Local energies of the spin-½ Heisenberg ladder with decorated rungs

Each cell n ∈ ℤ has spins aₙ, bₙ and cₙ of length ½ (ħ = 1), and

H = Σₙ [aₙ·aₙ₊₁ + cₙ·cₙ₊₁ + 0.5 (aₙ·bₙ + bₙ·cₙ)].

Bound the ground-state energy per cell, e, by Barta's inequality with Jastrow functions.

Bounds are rounded outwards (lower ones down, upper ones and ⟨H⟩ up), sometimes with a tiny safety margin, but a fraction's decimal after ≈ is rounded to the nearest. Gaps come from the printed bounds.

Turning a₁, c₁, b₂, a₃, c₃, b₄, … by π about z leaves no positive off-diagonal element. The ground state is then nonnegative, so for any ψ > 0, e is an average of the local energy Hψ/ψ per cell over configurations, and at least its minimum. A pattern lists the sites in the order a₁, b₁, c₁, a₂, … and repeats.

For ψ = 1 the local energy is 0.75 on ↑↑↑, 0.25 on ↑↑↓, −0.25 on ↑↓↑, −0.5 on ↑↑↑↑↑↓, −1.75 on ↑↑↑↓↑↓, −1.25 on ↑↑↑↓↓↓ and −2.25 on ↑↓↑↓↑↓, and a search of all patterns finds nothing lower than −2.25.

For ψ = Πₙ u^(2 (aᶻₙbᶻₙ + bᶻₙcᶻₙ)), lowering aᶻₙ and raising aᶻₙ₊₁ multiplies ψ by u^(−2bᶻₙ + 2bᶻₙ₊₁); lowering cᶻₙ and raising cᶻₙ₊₁, by u^(−2bᶻₙ + 2bᶻₙ₊₁); lowering aᶻₙ and raising bᶻₙ, by u^(2cᶻₙ); lowering bᶻₙ and raising cᶻₙ, by u^(−2aᶻₙ) (with the values before the move).

pattern | local energy | at u = 5/6
↑↑↑ | 0.75 | 0.7500
↑↑↓ | 0.5 − 0.25u⁻¹ | 0.2000
↑↓↑ | 0.25 − 0.5u | −0.1667
↑↑↑↑↑↓ | −0.375 − 0.125u⁻¹ | −0.5250
↑↑↑↓↓↓ | −0.25 − u⁻² | −1.6900
↑↑↓↓↑↑ | −1.5 − 0.25u⁻¹ | −1.8000
↑↑↓↓↓↑ | −0.5 − 0.5(u⁻² + u²) − 0.25u⁻¹ | −1.8672
↑↓↑↓↑↓ | −0.75 − 0.5u − u² | −1.8611

Each piece of the local energy depends on at most five consecutive spins, so a configuration is a path through overlapping words, and the lowest is a cycle. The table shows a few, including the lowest from a search of them all, the pattern ↑↑↓↓↓↑, so e ≥ −3361/1800 ≈ −1.8672.

For ψ = Πₙ u^(2 (aᶻₙbᶻₙ + bᶻₙcᶻₙ)) v^(2 (aᶻₙaᶻₙ₊₁ + cᶻₙcᶻₙ₊₁)), lowering aᶻₙ and raising aᶻₙ₊₁ multiplies ψ by u^(−2bᶻₙ + 2bᶻₙ₊₁) v^(−2aᶻₙ₋₁ + 2aᶻₙ₊₂); lowering cᶻₙ and raising cᶻₙ₊₁, by u^(−2bᶻₙ + 2bᶻₙ₊₁) v^(−2cᶻₙ₋₁ + 2cᶻₙ₊₂); lowering aᶻₙ and raising bᶻₙ, by u^(2cᶻₙ) v^(−2aᶻₙ₋₁ − 2aᶻₙ₊₁); lowering bᶻₙ and raising cᶻₙ, by u^(−2aᶻₙ) v^(2cᶻₙ₋₁ + 2cᶻₙ₊₁).

pattern | local energy | at u = 4/5, v = 3/4
↑↑↑ | 0.75 | 0.7500
↑↑↓ | 0.5 − 0.25u⁻¹v⁻² | −0.0556
↑↓↑ | 0.25 − 0.5uv⁻² | −0.4611
↑↑↑↑↑↓ | 0.125 − 0.125u⁻¹v² − 0.5v² | −0.2441
↑↑↓↓↑↑ | −0.5 − 0.25u⁻¹v² − v² | −1.2383
↑↑↓↓↓↑ | −0.5 − 0.5(u⁻²v² + u²v²) − 0.25u⁻¹v² | −1.2952
↑↓↑↓↑↓ | −0.75 − 0.5uv² − u²v² | −1.3350

With words of ten spins, the search finds no cycle below the pattern ↑↓↑↓↑↓, so e ≥ −1.3351.

A matrix-product state of bond dimension 32 gives e ≤ −1.129. Each row below optimizes one factor for every product of z components of its type and of even degree. Distances count places in the order above. The factors printed above were simplified, so a row of the same type can do better. A gap is the distance to −1.129 as a fraction of |e| ≈ 1.129.

products | factors | e ≥ | gap | some lowest patterns | ⟨H⟩ in ψ | time
pairs, distance ≤ 1 | 3 | −1.847 | 64% | ↑↑↑↓↓↓, ↑↑↓↓↓↑, ↑↓↑↓↑↓ | −0.825 | 0.02 s
pairs, distance ≤ 2 | 6 | −1.757 | 56% | ↑↑↑↓↓↓, ↑↓↑↓↑↓, ↑↓↓↓↓↑ | −0.714 | 0.02 s
pairs, distance ≤ 3 | 9 | −1.281 | 13% | ↑↓↑↓↑↓, ↑↑↓↓↑↓↓↑↑, ↑↑↑↑↑↑↓↓↓↓↓↓ | −1.036 | 0.1 s
pairs, distance ≤ 4 | 12 | −1.278 | 13% | ↑↑↓↓↓↑, ↑↓↑↓↑↓, ↑↓↓↓↑↑ | −1.033 | 0.3 s
pairs, distance ≤ 5 | 15 | −1.272 | 13% | ↑↑↓↓↓↑, ↑↓↑↓↑↓, ↑↓↓↓↑↑ | −1.037 | 1 s
degree ≤ 4, distance ≤ 3 | 12 | −1.275 | 13% | ↑↑↑↓↓↓, ↑↑↓↓↓↑, ↑↓↑↓↑↓ | −1.033 | 0.09 s
degree ≤ 4, distance ≤ 4 | 24 | −1.269 | 12% | ↑↑↓↓↓↑, ↑↓↑↓↑↓, ↑↓↓↓↑↑ | −1.035 | 0.5 s

So local energies and that state give −1.269 ≤ e ≤ −1.129. The lower bound comes from the optimized factors of the row “degree ≤ 4, distance ≤ 4”, by a separate certificate that is not printed. For comparison, locally translation-invariant density matrices on eleven spins give e ≥ −1.187 (1 s), a gap of 0.058, which is 2.4 times narrower than the 0.140 of local energies. Altogether, with those density matrices, −1.187 ≤ e ≤ −1.129.